First stop band of a dielectric stack of three layers

An infinite stack of period 1 has thicknesses d = 0.7, 0.2 and 0.1 and permittivities ε = 1, 16 and 6. Let ν be the period over the vacuum wavelength, and λ = (2πν)². At normal incidence −(p u′)′ = λ w u, with p = 1 and w = ε. Bound the edges ν₁ and ν₂ of the first gap.

Bounds are rounded outwards (lower ones down, upper ones up). Percentages come from the printed numbers, and those after “at least” are rounded down.

The edges are the two lowest antiperiodic eigenvalues λⱼ = 1/xⱼ, and by Hadamard's theorem the period's transfer matrix has (2 + tr T)/4 = Π(1 − λxⱼ). A layer with r = d/p, m = wd and φ² = λrm multiplies (u, pu′) by [[cos φ, r sin φ/φ], [−λm sin φ/φ, cos φ]]. The running product T is a power series with exact rational coefficients, shown here cut short and rounded:

through layer | r | m | T₁₁ | T₁₂ | T₂₁ | T₂₂
1 | 0.7 | 0.7 | 1 − 0.245λ + 0.010004λ² | 0.7 − 0.057167λ | −0.7λ + 0.057167λ² | 1 − 0.245λ + 0.010004λ²
2 | 0.2 | 3.2 | 1 − 0.705λ + 0.13184λ² | 0.9 − 0.3515λ | −3.9λ + 1.4065λ² | 1 − 2.805λ + 0.52734λ²
3 | 0.1 | 0.6 | 1 − 1.125λ + 0.29769λ² | 1 − 0.66λ | −4.5λ + 1.9525λ² | 1 − 3.375λ + 0.82794λ²

The full, unrounded product has
(2 + tr T)/4 ≈ 1 − 1.125 λ + 0.2814063 λ² − 0.02820875 λ³ + 0.001523584 λ⁴ − 5.136666×10⁻⁵ λ⁵ + …

The xⱼ are the Green's operator's eigenvalues, all positive, and Newton's identities give its traces sₙ = Σ xⱼⁿ:
s₁ = Σr Σm/4 = 1×4.5/4 = 1.125
s₂ ≈ 1.125 s₁ − 0.2814063 × 2 ≈ 0.7028124
s₃ ≈ 1.125 s₂ − 0.2814063 s₁ + 0.02820875 × 3 ≈ 0.5587081
s₄ ≈ 1.125 s₃ − 0.2814063 s₂ + 0.02820875 s₁ − 0.001523584 × 4 ≈ 0.4564113
s₅ ≈ 1.125 s₄ − 0.2814063 s₃ + 0.02820875 s₂ − 0.001523584 s₁ + 5.136666×10⁻⁵ × 5 ≈ 0.3746070

Since x₁ ≤ s₁, ν₁ ≥ 0.150 (Lyapunov, Krein). The ratio sₙ/sₙ₋₁ bounds x₁ from below, being a weighted mean of the xⱼ. Likewise the roots of (s₃ − xs₂)(s₅ − xs₄) = (s₄ − xs₃)² are Ritz values, and bound x₁ and x₂ from below. From these s₂ to s₅, x² − 0.960655x + 0.114276 ≈ 0, so x₁ ≥ 0.82155 and x₂ ≥ 0.139. Each leaves less of s₅ for the other: x₁⁵ + x₂⁵ ≤ s₅, with x₂ ≤ x₁, gives x₁ ≤ 0.82169 and x₂ ≤ 0.204. The exact traces confirm all four. Without rounding, in terms of ν = 1/(2π√x), and ending at other traces, against a true gap of about 0.2258 (uncertified, from the roots of 2 + tr T):

last trace | ν₁ | ν₂ | share of the gap proved
1 | ≥ 0.150 | ≥ 0.212 | none
2 | [0.173, 0.202] | ≥ 0.212 | 4.43%
3 | [0.1753, 0.1786] | ≥ 0.257 | 34.7%
4 | [0.17555, 0.17584] | [0.302, 0.570] | 55.9%
5 | [0.175577, 0.175591] | [0.354, 0.427] | 79.0%
6 | [0.1755793, 0.1755800] | [0.384, 0.407] | 92.3%
7 | [0.1755794, 0.1755795] | [0.3967, 0.4027] | 97.9%
8 | [0.1755794, 0.1755795] | [0.4002, 0.4018] | 99.5%
9 | [0.1755794, 0.1755795] | [0.40112, 0.40149] | 99.9%

Nine traces take 12 ms and forbid 0.1755795 < ν < 0.40112, a band 78% as wide as its central frequency. By their upper bounds, the two edges supply at least 73% and 13% of s₁, and 99% and 0.69% of s₃. The travel time is Σ√(rm) ≈ 0.700 + 0.800 + 0.245, so Bragg's condition gives ν ≈ 0.287, inside the gap.